Testing ten moments of two boson modes

The a are boson annihilation operators. Does any state have these means?
  (a) ⟨a₁†a₁⟩ = 0.1, ⟨a₂†a₁⟩ = −0.4, ⟨a₂†a₂⟩ = 1.8, ⟨a₁†a₁²⟩ = 0, ⟨a₂†a₂²⟩ = 0.4, ⟨a₁†a₁a₂⟩ = 0, ⟨a₁†²a₁²⟩ = 0, ⟨a₂†a₁a₂⟩ = −0.1, ⟨a₂†²a₂²⟩ = 1.6, ⟨a₁†a₂†a₁a₂⟩ = 0.1
  (b) ⟨a₁†a₁⟩ = 0.5, ⟨a₂†a₁⟩ = 0.1, ⟨a₂†a₂⟩ = 0.5, ⟨a₁†a₁²⟩ = 0.2, ⟨a₂†a₂²⟩ = 0, ⟨a₁†a₁a₂⟩ = −0.2, ⟨a₁†²a₁²⟩ = 0, ⟨a₂†a₁a₂⟩ = −0.2, ⟨a₂†²a₂²⟩ = 0, ⟨a₁†a₂†a₁a₂⟩ = 0.4
  (c) ⟨a₁†a₁⟩ = 0.22, ⟨a₂†a₁⟩ = −0.22, ⟨a₂†a₂⟩ = 0.72, ⟨a₁†a₁²⟩ = −0.16, ⟨a₂†a₂²⟩ = −0.56, ⟨a₁†a₁a₂⟩ = 0.56, ⟨a₁†²a₁²⟩ = 0.82, ⟨a₂†a₁a₂⟩ = 0.32, ⟨a₂†²a₂²⟩ = 0.28, ⟨a₁†a₂†a₁a₂⟩ = 0.12
  (d) ⟨a₁†a₁⟩ = 0.2, ⟨a₂†a₁⟩ = 0.08, ⟨a₂†a₂⟩ = 0.22, ⟨a₁†a₁²⟩ = 0.02, ⟨a₂†a₂²⟩ = −0.26, ⟨a₁†a₁a₂⟩ = 0.2, ⟨a₁†²a₁²⟩ = 0.16, ⟨a₂†a₁a₂⟩ = 0, ⟨a₂†²a₂²⟩ = 0.16, ⟨a₁†a₂†a₁a₂⟩ = 0

(a) For A = x₁·a₁ + x₂·a₂ + x₃·a₁†a₁ + x₄·a₂†a₂ with real x, every state has ⟨A†A⟩ = xᵀMx ≥ 0. Here Mᵢⱼ is the real part of ⟨Oᵢ†Oⱼ⟩, for the operators O in A. The given means are real, so the adjoint of each operator has the same mean:
  M₁₁ = ⟨a₁†a₁⟩; M₁₂ = ⟨a₂†a₁⟩; M₁₃ = ⟨a₁†a₁²⟩; M₁₄ = ⟨a₂†a₁a₂⟩
  M₂₂ = ⟨a₂†a₂⟩; M₂₃ = ⟨a₁†a₁a₂⟩; M₂₄ = ⟨a₂†a₂²⟩
  M₃₃ = ⟨a₁†a₁⟩ + ⟨a₁†²a₁²⟩; M₃₄ = ⟨a₁†a₂†a₁a₂⟩
  M₄₄ = ⟨a₂†a₂⟩ + ⟨a₂†²a₂²⟩
With the given numbers, M = [[0.1, −0.4, 0, −0.1], [−0.4, 1.8, 0, 0.4], [0, 0, 0.1, 0.1], [−0.1, 0.4, 0.1, 3.4]]. No principal 2 × 2 minor is negative. Completing squares,
  10xᵀMx = (x₃ + x₄)² + (x₁ − 4x₂ − x₄)² + 2x₂² + 32x₄².

No square has a negative coefficient, which proves nothing by itself. But the means are those of (a₂† − a₁†a₂† + 2a₂†²)|0⟩, of squared norm 10.

(b) With the given numbers, M = [[0.5, 0.1, 0.2, −0.2], [0.1, 0.5, −0.2, 0], [0.2, −0.2, 0.5, 0.4], [−0.2, 0, 0.4, 0.5]]. Completing squares,
  10xᵀMx = (1/5)(x₁ + 5x₂ − 2x₃)² + (1/5)(−2x₁ + 4x₃ + 5x₄)² + 4(x₁ + x₃)² − 3x₃².

The squared forms are independent, so a negative coefficient makes xᵀMx negative for some x, and no state has these means. For example, A = a₁ − a₁†a₁ + a₂†a₂ demands 2⟨a₁†a₁⟩ + ⟨a₂†a₂⟩ + 2⟨a₂†a₁a₂⟩ − 2⟨a₁†a₁²⟩ − 2⟨a₁†a₂†a₁a₂⟩ + ⟨a₁†²a₁²⟩ + ⟨a₂†²a₂²⟩ ≥ 0, but 2·0.5 + 0.5 + 2·(−0.2) − 2·0.2 − 2·0.4 = −0.1.

(c) With the given numbers, M = [[0.22, −0.22, −0.16, 0.32], [−0.22, 0.72, 0.56, −0.56], [−0.16, 0.56, 1.04, 0.12], [0.32, −0.56, 0.12, 1]]. Completing squares,
  50xᵀMx = (1/11)(11x₁ − 11x₂ − 8x₃ + 16x₄)² + (1/25)(25x₂ + 20x₃ − 12x₄)² + (1/22825)(830x₃ + 749x₄)² − (7493/2075)x₄².

No state has these means: A = a₁ − a₂ + a₁†a₁ − a₂†a₂ demands −2⟨a₂†a₁⟩ + 2⟨a₁†a₁⟩ + 2⟨a₂†a₂⟩ − 2⟨a₂†a₁a₂⟩ − 2⟨a₁†a₁a₂⟩ + 2⟨a₁†a₁²⟩ + 2⟨a₂†a₂²⟩ − 2⟨a₁†a₂†a₁a₂⟩ + ⟨a₁†²a₁²⟩ + ⟨a₂†²a₂²⟩ ≥ 0, but −2·(−0.22) + 2·0.22 + 2·0.72 − 2·0.32 − 2·0.56 + 2·(−0.16) + 2·(−0.56) − 2·0.12 + 0.82 + 0.28 = −0.02.

(d) With the given numbers, M = [[0.2, 0.08, 0.02, 0], [0.08, 0.22, 0.2, −0.26], [0.02, 0.2, 0.36, 0], [0, −0.26, 0, 0.38]]. Completing squares,
  50xᵀMx = (1/19)(−13x₂ + 19x₄)² + (1/10)(10x₁ + 4x₂ + x₃)² + (48/95)(x₂ + 19x₃)² − (329/2)x₃².

No state has these means: A = 2a₂ − a₁†a₁ + a₂†a₂ demands ⟨a₁†a₁⟩ + 5⟨a₂†a₂⟩ − 4⟨a₁†a₁a₂⟩ + 4⟨a₂†a₂²⟩ − 2⟨a₁†a₂†a₁a₂⟩ + ⟨a₁†²a₁²⟩ + ⟨a₂†²a₂²⟩ ≥ 0, but 0.2 + 5·0.22 − 4·0.2 + 4·(−0.26) + 0.16 + 0.16 = −0.22.